Rydberg blockade on a 14-site patch of the honeycomb lattice, at detuning Δ = 0

14 atoms sit on a triangular grid of spacing 1 (dots are empty):
 1   2   .   .   .
   .   3   4   .
 .   5   .   6   .
   .   7   8   .
 9  10   .  11  12
   .  13  14   .
A radius of 2.3 blockades 45 pairs. No such pair may be doubly excited. In units of half the Rabi frequency, H = −Σ σˣᵢ − Δk on the allowed configurations, where k counts excited atoms and Δ = 0. Bound the lowest energy E₀.

Bounds, including those on Hψ/ψ, ⟨k⟩ and the cliques' levels, are rounded outwards (lower ones down, upper ones up). Widths come from the printed bounds.

Keeping the blockade only inside the cliques {1,2}, {3…8}, {9,10,13}, {11,12,14} enlarges the space, which can only lower the energy. Each clique is then a superatom whose drive grows as √size, with lowest level −√6 > −2.45, −√3 > −1.733 and −√2 > −1.415, so E₀ ≥ −2.45 − 2×1.733 − 1.415 = −7.331.

Off-diagonal elements are ≤ 0, so E₀ ≥ min Hψ/ψ for any ψ > 0 (Barta). The N(k) configurations with k excitations leave at most F(k) atoms free to be excited. Take ψ = 0.53ᵏ. Then Hψ/ψ (last column) is lowest for an excited set that leaves the most free:
k | N | such a set | its free atoms | F | −k/0.53 − 0.53F ≥
0 | 1 | {} | {1…14} | 14 | −7.42
1 | 14 | {1} | {4,6…14} | 10 | −7.19
2 | 46 | {1,4} | {9…14} | 6 | −6.96
3 | 40 | {1,4,9} | {11,12,14} | 3 | −7.26
4 | 7 | {1,4,9,11} | {} | 0 | −7.55
So this ψ gives E₀ ≥ −7.55. From above, ψ = 0.45ᵏ weights the rows by N×0.2025ᵏ ≈ 1, 2.84, 1.89, 0.332, 0.0118. The unrounded weights give ⟨k⟩ ≥ 1.261, so E₀ ≤ −(2/0.45)⟨k⟩ ≤ −5.60.

Now let ψ be any function of k. Barta gives E₀ ≥ −7.15 if every ratio r(k) = ψ(k+1)/ψ(k) has F(k)r(k) ≤ 7.15 − k/r(k−1). Rounding each down:
  r(0) = 7.15/14 → 0.5107
  r(1) = (7.15 − 1/0.5107)/10 → 0.5191
  r(2) = (7.15 − 2/0.5191)/6 → 0.5495
  r(3) = (7.15 − 3/0.5495)/3 → 0.5634
and finally 7.15 − 4/0.5634 ≈ 0.050 ≥ 0. This is a tridiagonal eigenproblem with squared off-diagonals (k+1)F(k) = 14, 20, 18, 12. Rayleigh's upper bound replaces F(k) by its mean (k+1)N(k+1)/N(k), giving 14, 2²×46/14 ≈ 13.1, 3²×40/46 ≈ 7.83, 4²×7/40 ≈ 2.80.

Or each excited atom brings its own factor:
atoms | neighbours | factor | true occupation ≈
1 | 1: {2,3,5} | 0.63 | 0.27
2 | 2: {1,3,4,5} | 0.63 | 0.11
9 | 9: {5,7,10,13} | 0.72 | 0.24
12 | 12: {6,8,11,14} | 0.69 | 0.19
4 | 4: {2,3,5,6,7,8} | 0.63 | 0.17
13 | 13: {7…11,14} | 0.45 | 0.09
14 | 14: {7,8,10,11,12,13} | 0.52 | 0.11
3 | 3: {1,2,4…8} | 0.32 | 0.05
6 | 6: {3,4,5,7,8,11,12} | 0.52 | 0.09
10 | 10: {5,7,8,9,11,13,14} | 0.45 | 0.07
11 | 11: {6,7,8,10,12,13,14} | 0.44 | 0.06
5 | 5: {1,2,3,4,6…10} | 0.32 | 0.02
7 | 7: {3,4,5,6,8,9,10,11,13,14} | 0.26 | 0.02
8 | 8: {3…7,10…14} | 0.26 | 0.03
Of the 108 configurations, none is worse than the first of these three:
  {2,7,12} excited, none free: −1/0.63 − 1/0.26 − 1/0.69 ≥ −6.883
  {1,7,12} excited, none free: −1/0.63 − 1/0.26 − 1/0.69 ≥ −6.883
  {1,4,12,13} excited, none free: −2/0.63 − 1/0.69 − 1/0.45 ≥ −6.847
So E₀ ≥ −6.883, against −7.55 with one factor.

Barta's and Rayleigh's bounds, each optimized separately, with parameters counted after symmetry and widths relative to the 5.8716 that driving provably gains:
  ψ(k), from the two tridiagonal eigenvalues (4 parameters): [−7.1470, −5.6536], 25%
  a factor per excited atom (14 parameters): [−6.8344, −5.8420], 17%
  × a function of k (17 parameters): [−6.3224, −5.8534], 8.0%
  × a factor per free atom (30 parameters): [−5.9275, −5.8705], 0.97%
  × pair factors at distance 2 in the blockade graph (57 parameters, 0.1 s): [−5.9014, −5.8710], 0.52%
  eigenvector (all 108 configurations): [−5.8717, −5.8716]

Elsewhere ψ(k) gives [−2.91, −2.62] at Δ = −4, [−12.06, −9.74] at Δ = 2 and [−80.60, −80.14] at Δ = 20. For large Δ the ends approach −4Δ − 12/Δ and −4Δ − 2.80/Δ.